Testing a 2-RDM bound against second-order perturbation theory: one B–C σ bond and two B–N π bonds of the molecule C=CB=N with its C2–B bond stretched to 1.80 Å

The molecule C₂H₄BN (SMILES C=CB=N, with its heavy atoms numbered from the left), with its C2–B bond stretched from 1.52 to 1.80 Å. It lies in the xy plane. Bond lengths in Å: B–N 1.24. We keep 6 electrons in 6 localized RHF/6-31G* orbitals, and freeze the other 22. Filled in the mean field: 1 = π(B–N), 2 = πz(B–N), 3 = σ(C2–B). Empty: 4 = σ*(C2–B), 5 = π*(B–N), 6 = πz*(B–N).

H = Σ h_pq E_pq + ½ Σ (pq|rs)(E_pq E_rs − δ_qr E_ps), where E_pq = a_p†a_q + b_p†b_q, and a and b annihilate up and down electrons. Our bounds are for this finite model, defined by these rounded integrals, with h_pq = h_qp, (pq|rs) = (qp|rs) = (rs|pq) and all others zero. All energies are in millihartree.
h11 = −2455, h22 = −2454, h33 = −2258, h44 = −1604, h55 = −2007, h66 = −1992, h14 = 3, h15 = 146, h26 = 147, h34 = 177, h45 = −2
(11|11) = 544, (11|22) = 497, (11|33) = 267, (11|44) = 277, (11|55) = 450, (11|66) = 416, (22|22) = 546, (22|33) = 266, (22|44) = 276, (22|55) = 419, (22|66) = 445, (33|33) = 599, (33|44) = 571, (33|55) = 365, (33|66) = 366, (44|44) = 586, (44|55) = 373, (44|66) = 374, (55|55) = 471, (55|66) = 429, (66|66) = 465
(12|12) = 24, (13|13) = 5, (14|14) = 5, (15|15) = 113, (16|16) = 11, (23|23) = 5, (24|24) = 5, (25|25) = 11, (26|26) = 111, (34|34) = 142, (35|35) = 28, (36|36) = 28, (45|45) = 30, (46|46) = 30, (56|56) = 20
(11|14) = −1, (11|15) = −100, (11|26) = −86, (11|34) = −55, (11|45) = −1, (22|14) = −1, (22|15) = −87, (22|26) = −101, (22|34) = −55, (22|45) = −1, (33|15) = 66, (33|26) = 65, (33|34) = 33, (33|45) = −1, (44|15) = 66, (44|26) = 65, (44|34) = 41, (44|45) = −1, (55|15) = −4, (55|26) = −9, (55|34) = −78, (55|45) = −1, (66|15) = −7, (66|26) = −3, (66|34) = −75, (66|45) = −1
(12|16) = −7, (12|25) = −7, (12|56) = 15, (13|14) = −5, (13|35) = 12, (13|45) = −12, (14|35) = −11, (14|45) = 12, (15|26) = 89, (15|34) = −19, (16|25) = 11, (16|56) = 2, (23|24) = −5, (23|36) = 11, (23|46) = −12, (24|36) = −11, (24|46) = 12, (25|56) = 2, (26|34) = −18, (35|45) = −28, (36|46) = −28

To see why a bound on the energy E of the lowest singlet is loose, we weaken the correlation. Let F = Σ ε_p n_p, where ε is the diagonal of the Fock matrix, and replace H by F + λ(H − F). Does the bound get the energy right to second order in λ, and which conditions make it do so? The variational 2-RDM (two-electron reduced density matrix) lower bound, or bootstrap, is a semidefinite program. Its unknowns are the one- and two-body moments (expectation values), and it minimizes ⟨H⟩ under conditions that the true state meets. The moments that it finds, the minimizer, need not be those of any state. They can be taken real, and averaged over spin rotations and the changes of orbitals' signs that leave H unchanged. We start with the sum rules ⟨N⟩ = 6, ⟨E_pq N⟩ = 6⟨E_pq⟩ and ⟨S²⟩ = 0, and with ⟨O†O⟩ ≥ 0 for every O that removes two electrons (the P condition), adds two (Q) or moves one (G). At each step we try further conditions, shortlist them by their results, and from that list keep the cheapest that gains at least two thirds as much as the best, as λ → 0 when we aim at weak coupling and otherwise at λ = 1. But if we aim at weak coupling and some get the second order right, we keep the cheapest of those.

For orbital 1, say, α1 = a1†a1, β1 = b1†b1, α1′ = 1 − α1, n1 = E11, m1 = 2 − n1, S1 is its spin, and z1 and d1 project on zero and double occupation. A configuration lists the number of electrons in each orbital. The upper bound comes from a trial state, here the lowest singlet eigenvector, at −8657.812. Its main configurations, with their weights rounded down, are 222000 94.3%, 112011 1.8%, 022020 1.1%, 202002 1.0%, 220200 0.97%, 122010 0.12%. Numbers are computed in floating point unless they are called proved. Proved bounds are rounded outwards. Unproved energies and gains can be off by 1 in their last digit, as we round them so that they add up. Working uses the printed numbers, an expectation value given without working uses the unrounded moments, and a 0 may be a small number rounded.

The ε_p = h_pp + Σ_i [2(pp|ii) − (pi|pi)], summed over filled i, are −412, −411, −603, 492, 309 and 312. The mean-field determinant has ⟨H⟩ = −8593.
Second-order perturbation theory lowers the energy by λ² times the sum over excitations of a squared matrix element divided by the rise in F. That is 4(89² − 89·11 + 11²)/1444 ≈ 19.57 for 12→56, 142²/2190 ≈ 9.21 for 33→44, 113²/1442 ≈ 8.86 for 11→55, 111²/1446 ≈ 8.52 for 22→66, 4(11² − (−11)·(−19) + 19²)/1816 ≈ 0.60 for 13→45, 4(11² − (−11)·(−18) + 18²)/1818 ≈ 0.54 for 23→46, 28²/1824 ≈ 0.43 for 33→55, 28²/1830 ≈ 0.43 for 33→66 and 0.20 for the rest, which add up to 48.36.

At λ = 1, ½ and ¼, the lowest singlet's energy less the determinant's, divided by λ², is −64.812, −54.630 and −51.097. The gaps that P, Q and G leave, divided by λ², are 4.423, 2.430 and 1.940. Their limit as λ → 0 comes from another semidefinite program, for the first- and second-order changes in the moments, and is 1.637. It isn't zero, so P, Q and G get even the second-order energy wrong.

Step 1. We aim at weak coupling, and look at λ = ¼, with the lowest eigenvector there as the trial state. We show a few of the moments, rounded, in units of 10⁻⁶. We mostly pick ones that differ a lot from the trial state's, or that a test below depends on.
moment | meaning | trial state | minimizer
z3 | σ(C2–B) empty | 349 | 389
m1m3 | holes in π(B–N) times holes in σ(C2–B) | 25 | 378
m2m3 | holes in πz(B–N) times holes in σ(C2–B) | 23 | 379
S3·S5 | spin correlation of σ(C2–B) and π*(B–N) | 5 | 23
E32E64 | electrons from πz(B–N) to σ(C2–B) and from σ*(C2–B) to πz*(B–N) | 461 | 880
E41E53 | electrons from π(B–N) to σ*(C2–B) and from σ(C2–B) to π*(B–N) | 1793 | 8640
E42E63 | electrons from πz(B–N) to σ*(C2–B) and from σ(C2–B) to πz*(B–N) | 2080 | 9349
Against the trial state, the minimizer changes the terms of H that move no electrons by +0.125. Among the others, it saves most on moving two electrons from π(B–N) and σ(C2–B) to σ*(C2–B) and π*(B–N) (−0.062), then two electrons from πz(B–N) and σ(C2–B) to σ*(C2–B) and πz*(B–N) (−0.057), then a pair from σ(C2–B) to σ*(C2–B) (−0.055).
With K = n4 + n5 + n6 electrons excited, ⟨K(K − 1)⟩/⟨K⟩ would be 1 for double excitations alone. It is 1.00 in the trial state and 1.33 in the minimizer, whose excitations come in larger bunches.

To leading order, a double excitation's probability is the square of its amplitude, the moment that moves two electrons from given filled to given empty spin orbitals. So the sum of those squares, divided by half the number of excited electrons, should be at most 1 to that order. It is 0.994 in the trial state and 1.048 in the minimizer, which gets more amplitude than it pays for in excited electrons.

To find the numbered tests, we scan thousands of simple inequalities at the minimizer, and pick a few that it breaks, favouring short ones with a large estimated gain.

Erdahl's T2 condition is ⟨O†O + OO†⟩ ≥ 0 for any sum O of products of a creator followed by two annihilators. The three-body terms cancel.
(1) This tests the amplitude for moving two electrons from πz(B–N) and σ*(C2–B) to σ(C2–B) and πz*(B–N) with the T2 operators u = b3†a3b4 and v = b2†a3b6, writing (u,v) for ⟨u†v + vu†⟩.
(u,u) = ⟨α3β3′β4 + α3′β3β4′⟩ = ⟨α3′ − α3′β3′ − α3′β4 + β3′β4⟩ = 391 − 389 − 388 + 389 = 3
(v,v) = ⟨β2′α3β6 + β2α3′β6′⟩ = ⟨α3′ − β2′α3′ + β2′β6 − α3′β6⟩ = 391 − 102 + 914 − 103 = 1100
(u,v) = ⟨−b3†b6†b4b2⟩ = −253
For O = 6u + v, (O,O) = 36(3) + 1100 + 12(−253) = −1828, which is impossible. The trial state gives 476.

(2) X = β3′ + β5 − α3′ takes integer values, so X(X − 1) ≥ 0.
⟨½X(X − 1)⟩ = ⟨α3′ − α3′β3′ − α3′β5 + β3′β5⟩ = 391 − 389 − 102 + 87 = −13, which is impossible. The trial state gives 19.2.

T1 is like T2, but for products of three annihilators. T2′ extends T2 by letting each of its two squares add its own single annihilators, on any of the same orbitals, to O. Braces limit O to some orbitals. Three sets in braces give the orbitals for each of O's three factors. Doublet or quartet limits O to that spin.
A condition's cost is its number of Lagrange multipliers: one for an equation or inequality, and r(r + 1)/2 for each spin block with r rows, which makes 2034 for P, Q and G.
Several candidates are chosen in advance, with each factor on all the filled or all the empty orbitals. They include two blocks of T2′ that we already expect, together, to get the second order right. To search for good orbitals for another condition, we estimate the gains of many choices at the λ that we look at, solve with up to three of the most promising, and list the best at that λ. Other candidates may just take the orbitals of a numbered test. In all we solve with 21 conditions, and list 13.
condition | cost | gap/λ² at 1 | at ½ | at ¼ | as λ → 0
(1) with any coefficients | 3 | 3.978 | 1.880 | 1.387 | 1.103
(2) for every choice of orbitals | 30 | 4.315 | 2.382 | 1.915 | 1.624
T2 on {2,3}†{2,3}{4,6} | 172 | 3.577 | 1.578 | 1.110 | 0.819
T1 on {1,3,4,5} | 220 | 3.346 | 1.560 | 1.143 | 0.912
quartet T2 on {1,3,4,5} | 300 | 3.288 | 1.455 | 0.977 | 0.685
T2′ on {2,3}†{2,3}{4,6} | 336 | 3.535 | 1.557 | 1.099 | 0.813
T1 on {1,2,3}{4,5,6}{4,5,6} | 423 | 2.382 | 0.915 | 0.632 | 0.509
T2 on {4,5,6}†{1,2,3}{1,2,3} | 423 | 4.423 | 2.430 | 1.940 | 1.637
T2′ on {1,2,3}†{4,5,6}{4,5,6} | 825 | 3.246 | 1.115 | 0.494 | 0.038
T2′ on {4,5,6}†{1,2,3}{1,2,3} | 825 | 4.019 | 1.654 | 0.841 | 0.127
T2′ on {1,2,3}†{4,5,6}{4,5,6} plus T2′ on {4,5,6}†{1,2,3}{1,2,3} | 1650 | 3.245 | 1.099 | 0.479 | 0.000
T2 on {4,5,6}†{1,2,3}{4,5,6} | 1863 | 2.682 | 0.913 | 0.581 | 0.463
doublet T1 | 2485 | 1.301 | 0.260 | 0.095 | 0.047
The cheapest that gets the second order right, to these digits, is T2′ on {1,2,3}†{4,5,6}{4,5,6} plus T2′ on {4,5,6}†{1,2,3}{1,2,3}. We keep T2′ on {1,2,3}†{4,5,6}{4,5,6} plus T2′ on {4,5,6}†{1,2,3}{1,2,3}.

Step 2. We aim at full strength, and look at λ = 1. The unit is now 10⁻⁴.
moment | meaning | trial state | minimizer
d4 | σ*(C2–B) doubly occupied | 103 | 116
m1m3 | holes in π(B–N) times holes in σ(C2–B) | 21 | 180
m3n4 | holes in σ(C2–B) times electrons in σ*(C2–B) | 430 | 494
m3n6 | holes in σ(C2–B) times electrons in πz*(B–N) | 30 | 195
E51E62 | electrons from π(B–N) to π*(B–N) and from πz(B–N) to πz*(B–N) | −2584 | −2744
Against the trial state, the minimizer changes the terms of H that move no electrons by +4.71. Among the others, it saves most on moving two electrons from π(B–N) and πz(B–N) to π*(B–N) and πz*(B–N) (−2.58), then a pair from π(B–N) to π*(B–N) (−1.74), then a pair from πz(B–N) to πz*(B–N) (−1.70).
⟨K(K − 1)⟩/⟨K⟩ is 1.54, against 1.06 in the trial state.

(3) This tests the amplitude for moving two electrons from πz(B–N) and σ*(C2–B) to σ(C2–B) and πz*(B–N) with the T1 operators u = a3a4b6, v = b3a4a6 and w = a2a4b4.
(u,u) = ⟨α3α4β6 + α3′α4′β6′⟩ = ⟨α3′ − α3′α4 − α3′β6 + α4β6⟩ = 136 − 124 − 49 + 30 = −7, which is already impossible
(v,v) = ⟨β3α4α6 + β3′α4′α6′⟩ = ⟨β3′ − β3′α4 − β3′α6 + α4α6⟩ = 136 − 123 − 49 + 29 = −7, which is already impossible
(w,w) = ⟨α2α4β4 + α2′α4′β4′⟩ = ⟨α2′ − α2′α4 − α2′β4 + α4β4⟩ = 239 − 25 − 26 + 116 = 304
(u,v) = ⟨−a3†b6†b3a6⟩ = 1
(u,w) = ⟨a3†b6†b4a2⟩ = 57
(v,w) = ⟨−a6†b3†b4a2⟩ = 6
For O = 6u + 2v − w, (O,O) = 36(−7) + 4(−7) + 304 + 24(1) − 12(57) − 4(6) = −660, which is impossible. The trial state gives 243.

(4) X = m3 − n4, or 2 less the electrons in σ(C2–B) and σ*(C2–B), takes integer values, so X² ≥ X.
⟨X⟩ = ⟨m3 − n4⟩ = 272 − 248 = 24
⟨X²⟩ = ⟨m3 + n4 + 2 z3 + 2 d4 − 2 m3n4⟩ = 272 + 248 + 2(123) + 2(116) − 2(494) = 10
⟨½X(X − 1)⟩ = ½(10) − ½(24) = −7, which is impossible. The trial state gives 5.2. Mixing in 7/12.2 ≈ 57% of the trial state would repair it, so alone it can close at most that much of the gap.

We can ask that a few orbitals have a positive reduced density matrix, with only the electron numbers and spins that the other orbitals can complete. Its higher moments are new unknowns, shared with any other condition on those orbitals.
We solve with 11 conditions, and list 6.
condition | cost | gap/λ² at 1 | at ½ | at ¼ | as λ → 0
(4) alone | 1 | 3.138 | 1.092 | 0.479 | 0.000
(3) with any coefficients | 6 | 3.119 | 1.027 | 0.445 | 0.000
quartet T2 on {1,3,4,5} | 300 | 2.794 | 0.889 | 0.379 | 0.000
T1 on {1,2,3}{1,2,3}{4,5,6} | 423 | 2.094 | 0.451 | 0.142 | 0.000
T2′ on {3,4,5} | 606 | 3.008 | 1.047 | 0.468 | 0.000
density matrix of {3,4,5,6} | 860 | 2.055 | 0.574 | 0.261 | 0.000
We keep T1 on {1,2,3}{1,2,3}{4,5,6}.

Step 3. We aim at full strength, and look at λ = 1. The unit is now 10⁻⁵.
moment | meaning | trial state | minimizer
z3 | σ(C2–B) empty | 1078 | 1169
m1m3 | holes in π(B–N) times holes in σ(C2–B) | 206 | 673
m3n5 | holes in σ(C2–B) times electrons in π*(B–N) | 306 | 803
E32E64 | electrons from πz(B–N) to σ(C2–B) and from σ*(C2–B) to πz*(B–N) | 1489 | 2003
E51E62 | electrons from π(B–N) to π*(B–N) and from πz(B–N) to πz*(B–N) | −25845 | −27214
Against the trial state, the minimizer changes the terms of H that move no electrons by +4.26. Among the others, it saves most on moving two electrons from π(B–N) and πz(B–N) to π*(B–N) and πz*(B–N) (−2.37), then a pair from π(B–N) to π*(B–N) (−1.21), then a pair from πz(B–N) to πz*(B–N) (−0.99).

(5) This tests the amplitude for moving two electrons from π(B–N) and σ*(C2–B) to σ(C2–B) and π*(B–N) with the T2 operators u = b3†a3a4, v = b1†a3a5 and w = b2†a3a6.
(u,u) = ⟨α3β3′α4 + α3′β3α4′⟩ = ⟨α3′ − α3′β3′ − α3′α4 + β3′α4⟩ = 1277 − 1169 − 1162 + 1166 = 112
(v,v) = ⟨β1′α3α5 + β1α3′α5′⟩ = ⟨α3′ − β1′α3′ + β1′α5 − α3′α5⟩ = 1277 − 205 + 1437 − 189 = 2320
(w,w) = ⟨β2′α3α6 + β2α3′α6′⟩ = ⟨α3′ − β2′α3′ + β2′α6 − α3′α6⟩ = 1277 − 183 + 1309 − 169 = 2234
(u,v) = ⟨−a5†b3†b1a4⟩ = −455
(u,w) = ⟨−a6†b3†b2a4⟩ = −449
(v,w) = ⟨−a6†b1†b2a5⟩ = 438
For O = 6u + v + w, (O,O) = 36(112) + 2320 + 2234 + 12(−455) + 12(−449) + 2(438) = −1386, which is impossible. The trial state gives 433. So alone it can close at most 1386/1819 ≈ 76% of the gap.

(6) This tests the amplitude for moving two electrons from π(B–N) and σ*(C2–B) to σ(C2–B) and π*(B–N) with the T1 operators u = a3b4a5, v = b3a4a5 and w = a1a4b4.
(u,u) = ⟨α3β4α5 + α3′β4′α5′⟩ = ⟨α3′ − α3′β4 − α3′α5 + β4α5⟩ = 1277 − 1166 − 189 + 164 = 86
(v,v) = ⟨β3α4α5 + β3′α4′α5′⟩ = ⟨β3′ − β3′α4 − β3′α5 + α4α5⟩ = 1277 − 1166 − 212 + 98 = −3, which is already impossible
(w,w) = ⟨α1α4β4 + α1′α4′β4′⟩ = ⟨α1′ − α1′α4 − α1′β4 + α4β4⟩ = 2491 − 110 − 118 + 1088 = 3351
(u,v) = ⟨−a3†b4†b3a4⟩ = 4
(u,w) = ⟨−a3†a5†a4a1⟩ = −559
(v,w) = ⟨−a5†b3†b4a1⟩ = 105
For O = 5u − 5v + w, (O,O) = 25(86) + 25(−3) + 3351 − 50(4) + 10(−559) − 10(105) = −1414, which is impossible. The trial state gives 1804.

We solve with 12 conditions, and list 7.
condition | cost | gap/λ² at 1 | at ½ | at ¼ | as λ → 0
(5) alone | 1 | 2.030 | 0.451 | 0.142 | 0.000
T2′ on {3,4,5} | 606 | 2.060 | 0.451 | 0.142 | 0.000
density matrix of {1,3,4,5} | 860 | 1.574 | 0.310 | 0.085 | 0.000
T1 on {1,3,4,5,6} | 875 | 1.605 | 0.340 | 0.107 | 0.000
doublet T1 on {3,4}{1,2,3,5,6}{1,2,4,5,6} | 1275 | 1.406 | 0.275 | 0.076 | 0.000
T2 on {4,5,6}†{1,2,3}{4,5,6} | 1863 | 2.011 | 0.411 | 0.122 | 0.000
T2 on {1,2,3}†{1,2,3}{4,5,6} | 1863 | 1.956 | 0.421 | 0.124 | 0.000
We keep the density matrix of {1,3,4,5}.

Step 4. We aim at full strength, and look at λ = 1.
moment | meaning | trial state | minimizer
d4 | σ*(C2–B) doubly occupied | 1028 | 1060
n5 | electrons in π*(B–N) | 4647 | 5019
m2m3 | holes in πz(B–N) times holes in σ(C2–B) | 195 | 591
m3n6 | holes in σ(C2–B) times electrons in πz*(B–N) | 296 | 648
E51E62 | electrons from π(B–N) to π*(B–N) and from πz(B–N) to πz*(B–N) | −25845 | −26845
Against the trial state, the minimizer changes the terms of H that move no electrons by +3.58. Among the others, it saves most on moving two electrons from π(B–N) and πz(B–N) to π*(B–N) and πz*(B–N) (−1.75), then a pair from π(B–N) to π*(B–N) (−1.38), then a pair from πz(B–N) to πz*(B–N) (−1.25).

(7) This tests the amplitude for moving two electrons from πz(B–N) and σ*(C2–B) to σ(C2–B) and πz*(B–N) with the T2 operators u = b4†a3a4, v = b5†a1a4 and w = b6†a2a4.
(u,u) = ⟨α3α4β4′ + α3′α4′β4⟩ = ⟨α4 − α3′α4 + α3′β4 − α4β4⟩ = 1154 − 1111 + 1115 − 1060 = 98
(v,v) = ⟨α1α4β5′ + α1′α4′β5⟩ = ⟨α4 − α1′α4 + α1′β5 − α4β5⟩ = 1154 − 50 + 1437 − 88 = 2453
(w,w) = ⟨α2α4β6′ + α2′α4′β6⟩ = ⟨α4 − α2′α4 + α2′β6 − α4β6⟩ = 1154 − 97 + 1336 − 103 = 2290
(u,v) = ⟨−a3†b5†b4a1⟩ = −404
(u,w) = ⟨−a3†b6†b4a2⟩ = −423
(v,w) = ⟨−a1†b6†b5a2⟩ = 430
For O = 7u + v + w, (O,O) = 49(98) + 2453 + 2290 + 14(−404) + 14(−423) + 2(430) = −1173, which is impossible. The trial state gives 297. So alone it can close at most 1173/1470 ≈ 80% of the gap.

(8) This tests the amplitude for moving two electrons from πz(B–N) and σ*(C2–B) to σ(C2–B) and πz*(B–N) with the T1 operators u = a3b4a6, v = a3a4b6 and w = a2a4b4.
(u,u) = ⟨α3β4α6 + α3′β4′α6′⟩ = ⟨α3′ − α3′β4 − α3′α6 + β4α6⟩ = 1229 − 1115 − 166 + 103 = 51
(v,v) = ⟨α3α4β6 + α3′α4′β6′⟩ = ⟨α3′ − α3′α4 − α3′β6 + α4β6⟩ = 1229 − 1111 − 159 + 103 = 62
(w,w) = ⟨α2α4β4 + α2′α4′β4′⟩ = ⟨α2′ − α2′α4 − α2′β4 + α4β4⟩ = 2349 − 97 − 93 + 1060 = 3219
(u,v) = ⟨−a4†b6†b4a6⟩ = −29
(u,w) = ⟨−a3†a6†a4a2⟩ = −471
(v,w) = ⟨a3†b6†b4a2⟩ = 423
For O = 5u − 3v + w, (O,O) = 25(51) + 9(62) + 3219 − 30(−29) + 10(−471) − 6(423) = −1326, which is impossible. The trial state gives 1526.

We solve with 9 conditions, and list 6.
condition | cost | gap/λ² at 1 | at ½ | at ¼ | as λ → 0
(7) alone | 1 | 1.556 | 0.310 | 0.085 | 0.000
T1 on {4}{2,3}{4,6} | 24 | 1.557 | 0.310 | 0.085 | 0.000
density matrix of {1,2,5,6} | 860 | 0.769 | 0.240 | 0.060 | 0.000
T1 on {2,3,4,5,6} | 875 | 1.359 | 0.264 | 0.072 | 0.000
T2 on {1,2,3}†{1,2,3}{4,5,6} | 1863 | 1.554 | 0.290 | 0.071 | 0.000
all of T1 | 2695 | 1.223 | 0.215 | 0.053 | 0.000
We keep the density matrix of {1,2,5,6}.

At λ = 1 the gap is now 0.769, and the error in the second-order energy has gone from 1.637 to 0.000. Leaving out each addition in turn would lose 0.027, 0.363, 0.439 and 0.805 at λ = 1. For comparison, P, Q and G would leave 1.301 with all of T1 at a cost of 2695, or 0.247 with all of T2′ at a cost of 30201.

For the conditions that we kept, the Lagrange multipliers write H as a constant plus terms with nonnegative expectation values (a sum-of-squares certificate, too long to print). Rounding them and the trial state, checking in exact arithmetic and rounding the result outwards proves −8658.582 ≤ E ≤ −8657.811.
Evaluating the certificate in the trial state shows where the remaining gap is, rounded so as to add up: 0.030 in P, 0.029 in Q, 0.233 in G, 0.046 in T2′ on {1,2,3}†{4,5,6}{4,5,6} plus T2′ on {4,5,6}†{1,2,3}{1,2,3}, 0.093 in T1 on {1,2,3}{1,2,3}{4,5,6}, 0.128 in the density matrix of {1,3,4,5} and 0.210 in the density matrix of {1,2,5,6}.